LiB⁷⁺ at a bond length of 0.6: bounding the mean inverse distance from the nucleus of charge 5 from both sides by a moment bootstrap

An electron moves around two fixed nuclei on the z axis: A, of charge 5, at z = −0.3, and B, of charge 3, at z = 0.3. The boron nucleus is A, not B. The electron's distances are a from A and b from B. E is the ground-state energy. In atomic units, without the constant Coulomb energy between A and B,
  H = −∇²/2 + V, with V = −5/a − 3/b.
Take it as known from a trial state that E ≤ −17.8042. The trial state's other means are not bounds, however. The task is to bound the mean inverse distance from the nucleus of charge 5 in the exact state, without a basis set.

The configurations are |a − b| ≤ 0.6 ≤ a + b. Let c = (a² + b² − 0.36)/(2ab), the cosine of the angle between the directions to A and B. The lowest state is unique and has no nodes, so it is a function of a and b. With Δ = ∇²,
  |∇a|² = 1, |∇b|² = 1, ∇a·∇b = c, Δa = 2/a, Δb = 2/b.
The quantity to bound is the mean of O = 1/a. In the trial state, which comes from a large variational calculation, this mean is about 4.80 (computed).

Let ψ be the lowest state, ⟨X⟩ the mean of X with weight |ψ|², and g = ∇ ln ψ. For any function f, ⟨f(H − E)⟩ = 0, which after integrating by parts reads
  ⟨f|g|²/2 + f(V − E) − Δf/4⟩ = 0.
For any vector field Y, integrating by parts gives
  ⟨Y·g + div Y/2⟩ = 0,
where div(h∇v) = ∇h·∇v + hΔv. Here Y and ∇f must stay bounded near the charges, have no jumps, and grow at most like a power, so that no boundary term is left. The bootstrap keeps a few of these identities, forgets that they come from a wave function, and allows any probability distribution of the configuration and of g that satisfies them. The bound is the most extreme mean of any allowed distribution. An identity that this distribution already satisfies can't improve it alone. One that it violates may not either, if other distributions tie with it. To prove a bound, add the identities with multipliers, so that f and Y become sums. Completing the square in g gives
  ⟨f(V − E) − Δf/4 + div Y/2 − |Y|²/(2f)⟩ ≤ 0, provided that f ≥ 0.
As f ≥ 0, this stays true with E raised to −17.8042. Call the function in these brackets U. Then if O + U ≥ C everywhere, ⟨O⟩ ≥ C, and if O − U ≤ C everywhere, ⟨O⟩ ≤ C. “Proved” means that this was verified rigorously for all configurations by Bernstein subdivision. Proved bounds are rounded outwards. Limits are for ε → 0⁺, and a vanishing probability can still add to a mean that is large there. The distributions are rounded, so they meet even the kept identities only to within about 3% of their terms.

Each round scans a list of 26 simple identities for single additions, taking each f with its matching Y. It also looks for groups, by adding all the identities up to some degree and, if they gain, dropping the least useful in turn. It sets aside additions that gain too little, are numerically doubtful, or would bring more than 6 new identities or 14 in all. Of the rest it keeps the one with the largest estimate of ln(old gap/new gap)/(n + 1), even if another has a better bound. Here n is the number of identities added, and the gap is to the trial state's mean of O. Any other additions shown are picked afterwards, and only if their bounds are worse and don't nearly tie. The tests on the distributions also come afterwards, and play no part in the choice.

First the lower bound. Start with (1), (2) and (3):
  (1) f = 1: ⟨|g|²⟩/2 − 5⟨1/a⟩ − 3⟨1/b⟩ − E = 0.
  (2) Y = ∇a: ⟨∇a·g⟩ + ⟨1/a⟩ = 0.
  (3) Y = ∇b: ⟨∇b·g⟩ + ⟨1/b⟩ = 0.
With f = 0.2 and Y = 0.6∇b, ⟨O⟩ ≥ 2.6 is proved.
The allowed distribution with the smallest ⟨O⟩ is about this one (computed), which no wave function has:
  probability 0.503 at a = 0.8, b = 0.2 (on the axis, on the side of B), with g = −3∇b
  probability 0.29 at a = 0.2, b = 0.8 (on the axis, on the side of A), with g = −3∇b
  probability 0.15 at a = 1/ε + 0.6, b = 1/ε (far away, on the axis, on the side of B), with g = −3∇b
  probability 0.057 at a = 0.1, b = 0.5 (between A and B, on the side of A), with g = −3∇b

Round 1. Some of the candidate identities, tested on this distribution with E = −17.8042:
  (4) f = a²: ⟨a²|g|²⟩/2 − 3/2 − 3⟨a²/b⟩ − 5⟨a⟩ − E⟨a²⟩ = 0.
    Here the left side tends to +∞.
  (5) Y = a²∇a: ⟨a²∇a·g⟩ + 2⟨a⟩ = 0.
    Here the left side tends to −∞.
  (6) Y = a²∇b: ⟨a²∇b·g⟩ + ⟨a²/b⟩ + ⟨ac⟩ = 0.
    Here the left side tends to −∞.
  (7) f = a: ⟨a|g|²⟩/2 − ⟨1/a⟩/2 − 5 − 3⟨a/b⟩ − E⟨a⟩ = 0.
    Here the left side tends to +∞.
  (8) Y = a∇a: ⟨a∇a·g⟩ + 3/2 = 0.
    Here the left side tends to −∞.
  (9) Y = a∇b: ⟨a∇b·g⟩ + ⟨a/b⟩ + ⟨c⟩/2 = 0.
    Here the left side tends to −∞.
  (10) f = b: ⟨b|g|²⟩/2 − ⟨1/b⟩/2 − 3 − 5⟨b/a⟩ − E⟨b⟩ = 0.
    Here the left side tends to +∞.
  (11) Y = b∇a: ⟨b∇a·g⟩ + ⟨b/a⟩ + ⟨c⟩/2 = 0.
    Here the left side tends to −∞.
  (12) Y = b∇b: ⟨b∇b·g⟩ + 3/2 = 0.
    Here the left side tends to −∞.
Adding identities to those kept so far would give (computed):
  (4), (5) and (6): ⟨O⟩ ≥ 3.12
  (7), (8) and (9): ⟨O⟩ ≥ 3.19
  (10), (11) and (12): ⟨O⟩ ≥ 3.01
  (7), (11) and (12): ⟨O⟩ ≥ 3.58
Keep (7), (11) and (12). Leaving one of them out would give, for example (computed):
  (7) and (11) alone: no gain (meaning under about 1% of what is left to gain)
  (7) and (12) alone: no gain
With f = 0.547 + 0.1a and Y = (0.34 + 2.5b)∇a + (2 − 2b)∇b, ⟨O⟩ ≥ 3.54 is proved.
The allowed distribution with the smallest ⟨O⟩ is about this one (computed), which no wave function has:
  probability 0.64 at a = 0.41, b = 0.75 (on the side of A), with g = −3.77∇a − 0.85∇b
  probability 0.2 at a = 0.11, b = 0.49 (between A and B, on the side of A), with g = −2.8∇a − 1.83∇b
  probability 0.16 at a = 0.738, b = 0.138 (on the axis, on the side of B), with g = −1.1∇a − 2.78∇b

Round 2. Some of the candidate identities, tested on this distribution with E = −17.8042:
  (9) as above.
    Here the left side is −1.26 + 1.25 + 0.17 ≈ 0.16.
  (13) Y = ab∇a: ⟨ab∇a·g⟩ + 3⟨b⟩/2 + ⟨ac⟩/2 = 0.
    Here the left side is −0.916 + 0.900 + 0.127 ≈ 0.111.
  (14) Y = ab∇b: ⟨ab∇b·g⟩ + 3⟨a⟩/2 + ⟨bc⟩/2 = 0.
    Here the left side is −0.667 + 0.604 + 0.107 ≈ 0.044.
  (4) as above.
    Here the left side is 1.67 − 1.50 − 2.34 − 2.01 + 3.51 ≈ −0.67.
  (5) as above.
    Here the left side is −0.801 + 0.805 ≈ 0.004.
  (6) as above.
    Here the left side is −0.672 + 0.780 + 0.254 ≈ 0.362.
  (8) as above.
    Here the left side is −1.60 + 1.50 ≈ −0.10.
  (10) as above.
    Here the left side is 4.7 − 1.2 − 3.0 − 10.5 + 10.7 ≈ 0.7.
Adding identities to those kept so far would give (computed):
  (4), (5) and (6): ⟨O⟩ ≥ 3.93
  (4), (5), (6), (9), (13) and (14): ⟨O⟩ ≥ 4.45
  (9): ⟨O⟩ ≥ 3.65
  (8): ⟨O⟩ ≥ 3.60
  (10): ⟨O⟩ ≥ 3.70
Keep (4), (5), (6), (9), (13) and (14). Leaving one of them out would give, for example (computed):
  (4), (5), (9), (13) and (14) alone: ⟨O⟩ ≥ 4.40
  (4), (6), (9), (13) and (14) alone: ⟨O⟩ ≥ 4.39
With f = 1.039 + 0.89a + 0.03a² and Y = (4.78 − 0.17b − 3a² + 6.3ab)∇a + (0.382 + 5.8a + 0.1b + 2.6a² − 6ab)∇b, ⟨O⟩ ≥ 4.43 is proved.
One more round was tried, but did not end in a better proved bound.

Now the upper bound. Start with (1), (2) and (3).
With f = 0.2 and Y = 2∇a + 0.6∇b, ⟨O⟩ ≤ 13.4 is proved.
The allowed distribution with the largest ⟨O⟩ is about this one (computed), which no wave function has:
  probability 1 at a = 0.2, b = 0.8 (on the axis, on the side of A), with g = −10∇a − 3∇b
  probability 12ε at a = 0.6 + ε, b = ε (at B), with g = −10∇a − 3∇b
  probability 8.3ε at a = ε, b = 0.6 + ε (at A), with g = −10∇a − 3∇b

Round 1. Some of the candidate identities, tested on this distribution with E = −17.8042:
  (4) as above.
    Here the left side is 3.4 − 1.5 − 13.1 − 1.0 + 0.7 ≈ −11.5.
  (5) as above.
    Here the left side is −0.520 + 0.400 ≈ −0.120.
  (6) as above.
    Here the left side is −0.52 + 4.37 + 0.20 ≈ 4.05.
  (10) as above.
    Here the left side is 67.6 − 6.6 − 3.0 − 44.9 + 14.2 ≈ 27.3.
  (8) as above.
    Here the left side is −2.60 + 1.50 ≈ −1.10.
  (11) as above.
    Here the left side is −10.4 + 9.0 + 0.5 ≈ −0.9.
  (12) as above.
    Here the left side is −10.4 + 1.5 ≈ −8.9.
  (7) as above.
    Here the left side is 16.9 − 6.7 − 5.0 − 22.4 + 3.6 ≈ −13.6.
  (9) as above.
    Here the left side is −2.60 + 7.45 + 0.50 ≈ 5.35.
Adding identities to those kept so far would give (computed):
  (4), (5) and (6): ⟨O⟩ ≤ 6.4
  (8), (10) and (11): ⟨O⟩ ≤ 5.9
  (10), (11) and (12): ⟨O⟩ ≤ 6.8
  (7), (8) and (9): ⟨O⟩ ≤ 7.3
Keep (8), (10) and (11). Leaving one of them out would give, for example (computed):
  (8) and (10) alone: ⟨O⟩ ≤ 13.0
  (10) and (11) alone: ⟨O⟩ ≤ 8.6
With f = 0.022 + 1.22b and Y = (0.22 − 0.35a + 7.6b)∇a + 0.841∇b, ⟨O⟩ ≤ 5.97 is proved.
The allowed distribution with the largest ⟨O⟩ is about this one (computed), which no wave function has:
  probability 0.762 at a = 0.138, b = 0.682 (on the side of A), with g = −6.27∇a − 0.98∇b
  probability 0.23 at a = 0.589, b = 0.05 (on the side of B), with g = −4.75∇a − 10.1∇b
  probability 0.008 at a = 0.565, b = 0.035 (between A and B, on the side of B), with g = −4.46∇a − 13∇b
  probability 0.064ε at a = 1/ε, b = 1/ε + 0.6 (far away, on the axis, on the side of A), with g = −5.94∇a

Round 2. Some of the candidate identities, tested on this distribution with E = −17.8042:
  (4) as above.
    Here the left side tends to +∞.
  (5) as above.
    Here the left side tends to −∞.
  (6) as above.
    Here the left side tends to −∞.
  (12) as above.
    Here the left side is −3.15 + 1.50 ≈ −1.65.
  (7) as above.
    Here the left side is 11.1 − 3.0 − 5.0 − 9.0 + 5.5 ≈ −0.4.
  (9) as above.
    Here the left side is −2.21 + 2.99 + 0.23 ≈ 1.01.
Adding identities to those kept so far would give (computed):
  (4), (5) and (6): ⟨O⟩ ≤ 5.61
  (7) and (12): ⟨O⟩ ≤ 5.30
  (7) and (9): ⟨O⟩ ≤ 5.37
  (9): ⟨O⟩ ≤ 5.78
Keep (7) and (12). Leaving one of them out would give, for example (computed):
  (12) alone: ⟨O⟩ ≤ 5.79
  (7) alone: ⟨O⟩ ≤ 5.49
With f = 0.71 − a + 1.011b and Y = (3.4 − 5.64a + 6.2b)∇a + (1.2 − 0.5b)∇b, ⟨O⟩ ≤ 5.32 is proved.
The allowed distribution with the largest ⟨O⟩ is about this one (computed), which no wave function has:
  probability 0.515 at a = 0.158, b = 0.625 (on the side of A), with g = −5.39∇a − 0.75∇b
  probability 0.29 at a = 0.172, b = 0.618 (on the side of A), with g = −5.38∇a − 0.77∇b
  probability 0.18 at a = 0.535, b = 0.176 (on the side of B), with g = −4.18∇a − 3.15∇b
  probability 0.015 at a = 1.3, b = 0.7 (on the axis, on the side of B), with g = −3.47∇a − 7.22∇b
  probability 0.018ε at a = 1/ε, b = 1/ε + 0.6 (far away, on the axis, on the side of A), with g = −50.9∇a + 45.5∇b
  probability 0.013ε at a = 1/ε + 0.6, b = 1/ε (far away, on the axis, on the side of B), with g = −50.9∇a + 45.5∇b

Round 3. Some of the candidate identities, tested on this distribution with E = −17.8042:
  (4) as above.
    Here the left side tends to +∞.
  (6) as above.
    Here the left side tends to −∞.
  (5) as above.
    Here the left side tends to −∞.
  (15) f = a²b: ⟨a²b|g|²⟩/2 − ⟨a²/b⟩/2 − 3⟨b⟩/2 − 3⟨a²⟩ − 5⟨ab⟩ − ⟨ac⟩ − E⟨a²b⟩ = 0.
    Here the left side tends to +∞.
  (16) Y = a²b∇a: ⟨a²b∇a·g⟩ + 2⟨ab⟩ + ⟨a²c⟩/2 = 0.
    Here the left side tends to −∞.
  (17) Y = a²b∇b: ⟨a²b∇b·g⟩ + 3⟨a²⟩/2 + ⟨abc⟩ = 0.
    Here the left side tends to −∞.
  (9) as above.
    Here the left side is −0.876 + 0.786 + 0.095 ≈ 0.005.
  (18) f = b²: ⟨b²|g|²⟩/2 − 3/2 − 5⟨b²/a⟩ − 3⟨b⟩ − E⟨b²⟩ = 0.
    Here the left side tends to +∞.
  (19) Y = b²∇a: ⟨b²∇a·g⟩ + ⟨b²/a⟩ + ⟨bc⟩ = 0.
    Here the left side tends to −∞.
  (20) Y = b²∇b: ⟨b²∇b·g⟩ + 2⟨b⟩ = 0.
    Here the left side tends to −∞.
Adding identities to those kept so far would give (computed):
  (15), (16) and (17): ⟨O⟩ ≤ 5.15
  (9): ⟨O⟩ ≤ 5.30
  (18), (19) and (20): ⟨O⟩ ≤ 5.13
  (4), (5) and (6): ⟨O⟩ ≤ 4.99
Keep (4), (5) and (6). Leaving one of them out would give, for example (computed):
  (4) and (6) alone: ⟨O⟩ ≤ 5.11
  (4) and (5) alone: ⟨O⟩ ≤ 5.00
With f = 1.2085 − 2.8a + 0.423b + 1.58a² and Y = (5.13 − 13a + 3b + 8a²)∇a + (0.853 − 0.4b − 0.7a²)∇b, ⟨O⟩ ≤ 4.998 is proved.
The allowed distribution with the largest ⟨O⟩ is about this one (computed), which no wave function has:
  probability 0.604 at a = 0.23, b = 0.575 (on the side of A), with g = −4.81∇a − 0.66∇b
  probability 0.2 at a = 0.55, b = 0.83 (on the side of A), with g = −5.81∇a − 0.62∇b
  probability 0.11 at a = 0.06, b = 0.66 (on the axis, on the side of A), with g = −4.8∇a − 0.44∇b
  probability 0.083 at a = 0.445, b = 0.155 (between A and B, on the side of B), with g = −4.09∇a − 1.91∇b
  probability 0.003 at a = 0.8, b = 0.2 (on the axis, on the side of B), with g = −7∇a − 5.05∇b

Round 4. Some of the candidate identities, tested on this distribution with E = −17.8042:
  (14) as above.
    Here the left side is −0.526 + 0.442 + 0.103 ≈ 0.019.
  (9) as above.
    Here the left side is −0.644 + 0.634 + 0.111 ≈ 0.101.
Adding identities to those kept so far would give (computed):
  (14): ⟨O⟩ ≤ 4.986
  (9): ⟨O⟩ ≤ 4.928
Keep (9). With f = 1.385 − 2.6a + 0.51b + 1.12a² and Y = (6.37 − 12.5a + 3b + 5a²)∇a + (0.768 + 1.1a − 0.3b − 0.9a²)∇b, ⟨O⟩ ≤ 4.933 is proved.

Together, 4.43 ≤ ⟨O⟩ ≤ 4.933.